A one-dimensional cluster ABC with contact forces

The real line holds one particle A of mass 1, one particle B of mass 2 and one particle C of mass 1. H = Σpᵢ²/2mᵢ + Σgᵢⱼδ(xᵢ − xⱼ) over three pairs (ħ = 1), where g(AB) = −1, g(AC) = −3 and g(BC) = −2. Is ABC stable, and where is the bottom E of its spectrum?

Decimal bounds, including those on the margin of stability, are rounded outwards (lower ones down, upper ones up). Percentages come from the printed bounds.

A pair of reduced mass μ has the cusp exp(−κ|x|), with κ = −μg: κ(AB) = 1 × 2/3 = 2/3, κ(AC) = 3 × 1/2 = 3/2 and κ(BC) = 2 × 2/3 = 4/3. So AB is bound at −½ × 2/3 × 1 = −1/3, AC is bound at −½ × 3/2 × 3 = −9/4 and BC is bound at −½ × 4/3 × 2 = −4/3.

Hall–Post: the internal kinetic energy is the sum of the pairs' relative ones with weights (mᵢ + mⱼ)/4, and each weight divides that pair's energy. That gives E ≥ −(1/3)/(3/4) − (9/4)/(1/2) − (4/3)/(3/4) = −121/18 ≥ −6.7223.

Barta: E is at least the least Hψ/ψ of any positive ψ. The product ψ of the three cusps cancels every δ, and decays in each gap at the rate a = Σκ of the pairs spanning it. With vᵢ = −∂ᵢ ln ψ/mᵢ, the three orderings up to reflection have
ordering | a | v | Hψ/ψ = −Σ½mv² | probability
ABC | 13/6, 17/6 | −13/6, −1/3, 17/6 | −169/72 − 1/9 − 289/72 = −233/36 | 2/7
ACB | 13/6, 2 | −13/6, 1/6, 1 | −169/72 − 1/72 − 1 = −121/36 | 17/42
BAC | 2, 17/6 | −1, −5/6, 17/6 | −1 − 25/72 − 289/72 = −193/36 | 13/42
The least value, in ABC, proves E ≥ −233/36 ≥ −6.4723. The probabilities go as 1/Πa, and averaging gives E ≤ −409/84 ≤ −4.8690.

The v need not be a gradient. Squaring ∂ᵢ + mᵢvᵢ proves E ≥ −max Σ½mv² whenever the separation speeds of two neighbours, before and after their exchange, add up to at least −2g: 2 for AB, 6 for AC and 4 for BC. The optimum rounds to this, with v reversed and negated in mirror images.
ordering | v | Σ½mv²
ABC | −1.9, −0.28, 2.48 | 4.9586
ACB | −2.59, 0.04, 1.28 | 4.99325
BAC | −1.03, −0.65, 2.72 | 4.97135
In ABC, for instance, AB has 1.62 + 0.38 = 2 with BAC and BC has 2.76 + 1.24 = 4 with ACB. Hence E ≥ −4.99325.

For an upper bound, let the rate in a gap depend freely on the two groups that it separates: a = 2.3 for A–BC, 2.2 for B–AC and 2.7 for C–AB.
ordering | probability | v | Σ½mv² | contacts Σga
ABC | 0.3056 | −2.3, −0.2, 2.7 | 6.330 | −2.3 − 5.4 = −7.7
ACB | 0.3750 | −2.3, 0.1, 1.1 | 3.860 | −6.9 − 4.4 = −11.3
BAC | 0.3194 | −1.1, −0.5, 2.7 | 4.980 | −2.2 − 8.1 = −10.3
The unrounded entries give E ≤ −4.9080, and sums of 3, 8 and 24 such functions give −4.9186, −4.9314 and −4.9333 (0.53 s).

Against E ≤ −4.9333, relative gaps are 36% for Hall–Post, 31% for Barta and 0.83% for the unrounded v, whose bound is −4.9743 (8 ms). Uncertified, the optimum's multipliers (and the trial state) give probability 0.336 (0.363) to ACB, 0.345 (0.323) to ABC and 0.319 (0.314) to BAC, while ⟨δ⟩ is 1.32 (1.36) for AB, 1.74 (1.72) for AC and 1.71 (1.68) for BC.

Thresholds are −9/4 for B + AC, −4/3 for A + BC and −1/3 for C + AB. So ABC is stable, by at least 2.6833 and at most 2.7243, against B + AC.